Josephson array at offset charge 2/5 on the sodalite net: moment bootstrap

On the infinite sodalite net (the corners and edges of space-filling truncated octahedra), each site has a phase θ and an integer charge n = −i∂/∂θ. A site has 4 neighbours. With ν = n − 2/5 and θ_ij = θ_i − θ_j,
H = ½ Σ ν_i² − 0.1 Σ_⟨ij⟩ cos θ_ij.
Bound the ground-state energy per site, e.

Bounds and proved ranges are rounded outwards (lower ends down, upper ends up). Gaps come from the rounded bounds.

A first lower bound is an uncertainty relation. Let C + iS = 0.1 Σ_j exp i(θ − θ_j) around a site, so that C² + S² ≤ 0.16. For A = ν − i(3/4)S, A†A ≥ 0 reads ν² ≥ ¾C − (9/16)S². A site's energy is at least ½ν² − ½C ≥ (9/32)C² − (1/8)C − 0.045, so e ≥ −53/900. Using instead ν² ≥ 0.16 and C ≤ 0.4 gives −0.12.

Trial states give the upper bounds 0.0582 from a mean-field product with ⟨n⟩ = 0.28 and |⟨exp iθ⟩| = 0.55; 0.0555 from a product of clusters of 4 sites.

The bootstrap works with the moments of a large periodic lattice's ground state, which stays a ground state when averaged over the space group, complex conjugation and the global phase. Let 1 be a neighbour of site 0, with a prime for another such neighbour, and average over the choices. Products are Weyl-ordered. Then
e = ½⟨ν²⟩ − 0.2⟨cos(θ₀ − θ₁)⟩.
Minimizing this under constraints that the ground state obeys gives a lower bound. For any operators O, the matrix ⟨O†O′⟩ is positive (positivity), and ⟨[H, O]⟩ = 0 (stationarity). As no O can lower the energy, the matrix G(O, O′) = ½⟨O†[H, O′] + O′†[H, O]⟩ is positive too (stability). For example,
⟨[H, ν₀ exp i(θ₀ − θ₁)]⟩ = −0.05 − 0.15⟨cos(θ₁ − θ₁′)⟩ − ⟨ν₀ν₁ cos(θ₀ − θ₁)⟩ + ⟨ν₀² cos(θ₀ − θ₁)⟩ + 0.05⟨cos(2θ₀ − 2θ₁)⟩ + 0.15⟨cos(2θ₀ − θ₁ − θ₁′)⟩ = 0
G(exp(iθ), exp(iθ)) = 1/2 + ⟨ν⟩
G(exp(−iθ), exp(−iθ)) = 1/2 − ⟨ν⟩
G(exp i(θ₀ − θ₁), exp i(θ₀ − θ₁)) = 1

The first rung is positivity for the operators 1, ν₀, and ν_j and exp ±iθ_0j for the 4 neighbours j of site 0. Later rungs add stationarity and stability, which grow with the moments in use, and these groups of operators (not counting any that the first rung has):
phases (15 operators): exp iθ within two steps
far (34 operators): ν and exp iθ_ij on bonds with an end within one step
two-step (32 operators): exp iθ_ik for two-step paths ijk that contain site 0
doubles (44 operators): exp 2iθ_ij on bonds at site 0, and exp ±i(θ_ji + θ_jk) for paths ijk that contain site 0
kicks (52 operators): exp iθ_i times 1, ν_i, ν_j or exp iθ_ij, and adjoints, on the same bonds
currents (16 operators): ν_i exp ±iθ_ij there
integers: ⟨O†N(N − 1)O′⟩ is positive for phase factors O, as N = n₀ or n₀ + n_j is a whole number
Each dual certificate is checked in interval arithmetic. Its residual is controlled by a priori bounds from ⟨ν²⟩ ≤ 0.57, which holds because e is at most the energy of n = 0.

Each row keeps the earlier constraints. Where there was a choice, the first column shows the gap that each candidate would leave, and the best was taken. Gaps to 0.0555 are relative to the best trial state's gain over the state n = 0, which is 0.08 − 0.0555 = 0.0245.
gap if added | added | moments | largest matrix | e ≥ | gap | seconds (other candidates excluded)
– | first rung | 14 | 14 | −0.0423 | 399% | 0.02
phases 399%, far 385%, two-step 346%, doubles 336%, kicks 299%, currents 300%, integers 238%, stationarity 399%, stability 399% | integers | 61 | 14 | −0.0028 | 238% | 0.03
phases 234%, far 222%, two-step 195%, doubles 183%, kicks 97%, currents 99%, stationarity 221%, stability 238% | kicks | 76 | 26 | 0.0318 | 97% | 0.06
phases 97%, far 97%, two-step 96%, doubles 97%, currents 87%, stationarity 87%, stability 97% | currents | 78 | 30 | 0.0343 | 87% | 0.09
phases 87%, far 77%, two-step 67%, doubles 82%, stationarity 82%, stability 87% | two-step | 234 | 62 | 0.0390 | 67% | 0.2
phases 67%, far 64%, doubles 65%, stationarity 64%, stability 67% | stationarity | 234 | 62 | 0.0398 | 64% | 0.2
phases 64%, far 59%, doubles 61%, stability 64% | far | 342 | 96 | 0.0411 | 59% | 0.5
phases 59%, doubles 56%, stability 59% | doubles | 548 | 140 | 0.0418 | 56% | 1
phases 56%, stability 56% | phases | 548 | 140 | 0.0418 | 56% | 1
– | stability | 597 | 140 | 0.0418 | 56% | 2
The last rung has 36 stationarity equations. Its gap is 277% without integers, 78% without currents, 64% without two-step, 62% without stationarity, 61% without far, 59% without doubles and still 56% without any one of phases, kicks or stability.

Some optimal moments of the first and last rungs follow. They are uncertified, and quantities at an optimum use their unrounded values. Extremizing a moment on the last rung, with the energy held below the best trial state's, proves a range for it. A dash marks a first-rung moment that isn't in e.
moment | first rung | last rung | proved range
⟨ν⟩ | – | −0.11 | −0.33 to 0.14
⟨ν²⟩ | 0.06 | 0.24 | 0.18 to 0.30
⟨cos(θ₀ − θ₁)⟩ | 0.37 | 0.39 | 0.19 to 0.47
⟨ν₀ν₁⟩ | – | −0.03 | −0.15 to 0.12
⟨cos(2θ₀ − 2θ₁)⟩ | – | 0.01 | −0.07 to 0.08
The mean charge ⟨n⟩ = ⟨ν⟩ + 2/5 is strictly between 0 and 1, which excludes a Mott insulator of integer filling. In all, 0.0418 ≤ e ≤ 0.0555.

With integers, kicks, currents, two-step and stationarity added, at other Josephson couplings:
factor | e ≥ | trial state's e | ⟨ν⟩
1/4 | 0.079331 | 0.079377 | −0.4001 to −0.3979
1/2 | 0.0748 | 0.0776 | −0.41 to −0.11
2 | −0.056 | −0.024 | −0.32 to 0.26
4 | −0.290 | −0.233 | −0.35 to 0.34